Bazley's bounds for two electrons on a 3-sphere

Two electrons on the surface of a 3-sphere in ℝ⁴ have H = −½(∇₁² + ∇₂²) + V, with V = 0.5/r along the chord r, for unit radius. For a radius of 0.5 bohr the energy is E/0.25 hartree. E is the second level of symmetry ¹P°, whose states are functions of r times z₁ + z₂.

Bounds are rounded outwards (lower ones down, upper ones up). Gaps and other percentages come from the printed numbers.

Write the state as f(r) times the free state with orbital momenta 0 and 1. On f, H = 3/2 + K + V, and means ⟨…⟩ have the weight r²(4 − r²)^(3/2) on [0, 2]. Here Krᵏ = ¼k(k + 6) rᵏ − k(k + 1) rᵏ⁻², so Kr² = −6 + 4r² and Kr⁴ = −20r² + 10r⁴. ⟨Krᵏ⟩ = 0 and ⟨r⟩ = μ = (128/35)/π ≈ 1.164105 give ⟨r⁻¹⟩ = (7/8)μ, ⟨r²⟩ = 3/2, ⟨r³⟩ = (16/9)μ, ⟨r⁴⟩ = 3, ⟨r⁵⟩ = (128/33)μ, ⟨r⁶⟩ = 7, ⟨r⁷⟩ = (4096/429)μ, ⟨r⁸⟩ = 18 and ⟨r⁹⟩ = (32768/1287)μ.

K has eigenfunctions f₀ = 1, f₁ = 1 − (2/3)r² and f₂ = 1 − (5/3)r² + (1/2)r⁴, at 0, 4 and 10, and ⟨f₁²⟩ = ⟨1 − (4/3)r² + (4/9)r⁴⟩ = 1 − 2 + 4/3 = 1/3 and ⟨f₂²⟩ = ⟨1 − (10/3)r² + (34/9)r⁴ − (5/3)r⁶ + (1/4)r⁸⟩ = 1 − 5 + 34/3 − 35/3 + 9/2 = 1/6. If P projects on the first n, Schwarz's inequality gives Bazley's V ≥ P(PV⁻¹P)⁻¹P. K plus this smaller operator is an n × n matrix with all other levels untouched, so its levels are lower bounds. V⁻¹ = r/0.5 needs
⟨f₀|r|f₀⟩ = ⟨r⟩ = μ
⟨f₀|r|f₁⟩ = ⟨r − (2/3)r³⟩ = μ − (32/27)μ = −(5/27)μ
⟨f₁|r|f₁⟩ = ⟨r − (4/3)r³ + (4/9)r⁵⟩ = μ − (64/27)μ + (512/297)μ = (35/99)μ
⟨f₀|r|f₂⟩ = ⟨r − (5/3)r³ + (1/2)r⁵⟩ = μ − (80/27)μ + (64/33)μ = −(7/297)μ
⟨f₁|r|f₂⟩ = ⟨r − (7/3)r³ + (29/18)r⁵ − (1/3)r⁷⟩ = μ − (112/27)μ + (1856/297)μ − (4096/1287)μ = −(35/429)μ
⟨f₂|r|f₂⟩ = ⟨r − (10/3)r³ + (34/9)r⁵ − (5/3)r⁷ + (1/4)r⁹⟩ = μ − (160/27)μ + (4352/297)μ − (20480/1287)μ + (8192/1287)μ = (7/39)μ.
Normalized, V⁻¹ ≈ [[2.328, −0.7468, −0.1344], [−0.7468, 2.469, −0.8059], [−0.1344, −0.8059, 2.507]], which is inverted before rounding.
For n = 2, inverting and adding K gives [[0.4757, 0.1438], [0.1438, 4.4485]], with second eigenvalue 2.4621 + √(1.9864² + 0.1438²) ≈ 4.454 < 10, so E − 3/2 ≥ 4.453.
For n = 3, inverting and adding K gives [[0.491, 0.175, 0.083], [0.175, 4.515, 0.175], [0.083, 0.175, 10.459]], with second eigenvalue 4.517 < 18, so E − 3/2 ≥ 4.517.

From above, ⟨1/r − (2/3)r⟩ = (7/8)μ − (2/3)μ = (5/24)μ and ⟨1/r − (4/3)r + (4/9)r³⟩ = (7/8)μ − (4/3)μ + (64/81)μ = (215/648)μ give the Ritz matrix [[0.509, 0.210], [0.210, 4.579]], with second eigenvalue 2.544 + √(2.035² + 0.210²) ≈ 4.590. Here are the bounds on E − 3/2, with gaps relative to V's shift of this level, about 0.573.
n | lower | upper | gap
2 | 4.453 | 4.591 | 24%
3 | 4.517 | 4.577 | 10%
4 | 4.539 | 4.575 | 6.3%
8 | 4.5632 | 4.5728 | 1.7%
16 | 4.5699 | 4.5726 | 0.47%
32 | 4.57184 | 4.57253 | 0.12%
The last step divides the gap by 0.47/0.12 ≈ 3.9 ≈ 2^2.0, and 98% of the rest is the lower bound's, measured from the middle of the final enclosure. Even functions miss the cusp f′(0)/f(0) = 1/4. Inner projections and Rayleigh–Ritz on 6 powers of r, odd ones included (20 ms), give 4.572515659 ≤ E − 3/2 ≤ 4.572515722. Altogether 6.072515659 ≤ E ≤ 6.072515722.